The Hartree–Fock weight in 1,4-dichlorobenzene, from energy moments

1,4-Dichlorobenzene, C₆H₄Cl₂, has the SMILES Clc1ccc(Cl)cc1, whose order numbers its heavy atoms. It is held planar, with these (y, z) in Å and their images under y → −y and z → −z: Cl1 (0, −3.11), C2 (0, −1.39), C3 (−1.21, −0.70). Hydrogens lie on the outer bisectors, with C–H = 1.09 Å. Ĥ is the Coulomb Hamiltonian of 10 π electrons (64 more are frozen) in 8 orbitals: π₁² π₂² π₃² π₄² π₅² of Hartree–Fock (RHF) in cc-pVDZ, and the 3 virtual π combinations closest to the STO-3G space. Its rounded integrals define a finite-basis problem, not the continuum one. Energies are in mEh, with totals counted from E(RHF) = −1148.560 Eh. The Fock levels are π₁ −568 (17% each on C2 and C5), π₂ −518 (37% each on Cl1 and Cl6), π₃ −454 (36% each on Cl1 and Cl6), π₄ −364, π₅ −335 (23% each on C2 and C5), π₆ 204 (32% each on C2 and C5), π₇ 209 and π₈ 431. Percentages are uncertified weights of orbitals on atoms and, below, of vectors in excitations i → a of the RHF determinant (only the largest are listed).

ψ is the lowest of 320 ¹Ag states (in D₂h), with energy E₀. Bound w = |⟨Φ|ψ⟩|², for the RHF determinant Φ, from its Lanczos coefficients a_k (diagonal) and b_k, which encode its energy moments, and a sharp floor under the second level. Bounds are rounded outwards. Widths are taken from the printed bounds; other table entries, intermediate steps and diagnostics use unrounded values.

As exceptions, (V/D)², the share of the variance and the share of the slack come from the printed numbers.

The second ¹Ag level (22% π₃ → π₆), rounded down, is β = 301. A verified Cholesky factorization of Ĥ − β plus a rank-one term proves that only ψ lies below it (this step needs the whole matrix, and is not timed below). So w is Φ's whole weight below 301. These are the heaviest excitations in ψ, each with the norm V and mean energy D of its part of ĤΦ, and the first-order weight (V/D)² (all uncertified):
excitation | coupling V | energy D | (V/D)² | weight in ψ
π₄ π₅ → π₆ π₇ | 91 | 743 | 0.015 | 0.022
π₄² → π₇² | 81 | 658 | 0.015 | 0.017
π₅² → π₆² | 63 | 651 | 0.0094 | 0.012
π₁ π₄ → π₇ π₈ | 65 | 1210 | 0.0029 | 0.0071
π₁ π₅ → π₆ π₈ | 65 | 1232 | 0.0028 | 0.0069

Their V² make up 52% of the variance, b₁² = 228.23². With a₁ = 0, Cantelli's inequality gives w ≥ 301²/(301² + 228.23²) ≈ 0.634. Next, a₂ = 849.09, so the Ritz values are 424.545 ∓ √(424.545² + 228.23²) = −57.46 and 906.55. As E₀ is below the first, averaging (Ĥ − 906.55)² in Φ gives w ≤ (228.23² + 906.55²)/964.01² ≈ 0.941 (Gauss). For the other side, the pivots of the Lanczos matrix minus β start from d₁ = −301, with d₂ = 849.09 − 301 + 228.23²/301 = 721.1. Closing the chain with a* = β + b₂²/d₂ = 301 + 392.22²/721.1 = 514.3 makes β an eigenvalue, with the levels −78, 301 and 1140.5 (Gauss–Radau) and the lowest eigenvector (1, −0.3420, 0.2264). No spectrum with these moments has less weight below β (Chebyshev–Markov–Stieltjes), so w ≥ 1/(1 + 0.3420² + 0.2264²) ≈ 0.856.

Repeating this for 7 steps (0.4 ms to find a_k and b_k), the lowest levels also enclose E₀ (Lehmann, Ritz). The last column uses the uncertified w = 0.90630:
k | a_k | b_k | d_k | a* | E₀ ≥ | E₀ ≤ | w ≥ | w ≤ | width/(1 − w)
1 | 0 | 228 | −301 | 128 | −173.1 | 0 | 0.634 | 1 | 3.9
2 | 849 | 392 | 721 | 514 | −78.1 | −57.4 | 0.856 | 0.941 | 0.91
3 | 1204 | 616 | 690 | 851 | −70.3 | −65.6 | 0.890 | 0.917 | 0.29
4 | 1762 | 643 | 912 | 754 | −68.40 | −67.47 | 0.9018 | 0.9086 | 0.073
5 | 1735 | 563 | 981 | 625 | −67.95 | −67.80 | 0.9053 | 0.9066 | 0.014
6 | 2348 | 847 | 1723 | 718 | −67.856 | −67.833 | 0.90613 | 0.90636 | 0.0025
7 | 2390 | 976 | 1672 | 871 | −67.8424 | −67.8380 | 0.906268 | 0.906316 | 0.00051

At k = 3, 60% of the slack is in the lower bound, whose spectrum puts 0.063 at 301. The true second level has 2.2×10⁻⁶, and the heaviest excited levels have 0.055 at 467 (32% π₄ π₅ → π₆ π₇), 0.0073 at 909 (32% π₃ π₅ → π₆ π₈) and 0.0050 at 970 (19% π₄² → π₈²), uncertified. Lowering β to 117 or 6 would leave w ≥ 0.833 or 0.592. Knowing E₀ = −67.84 would give Eckart's w ≥ 301/368.84 ≈ 0.816, and Gordon's w ≤ 1/(1 + (67.84/228.23)²) ≈ 0.919, and then [0.895, 0.909] at k = 2, [0.9037, 0.9066] at k = 3 and [0.90578, 0.90633] at k = 4.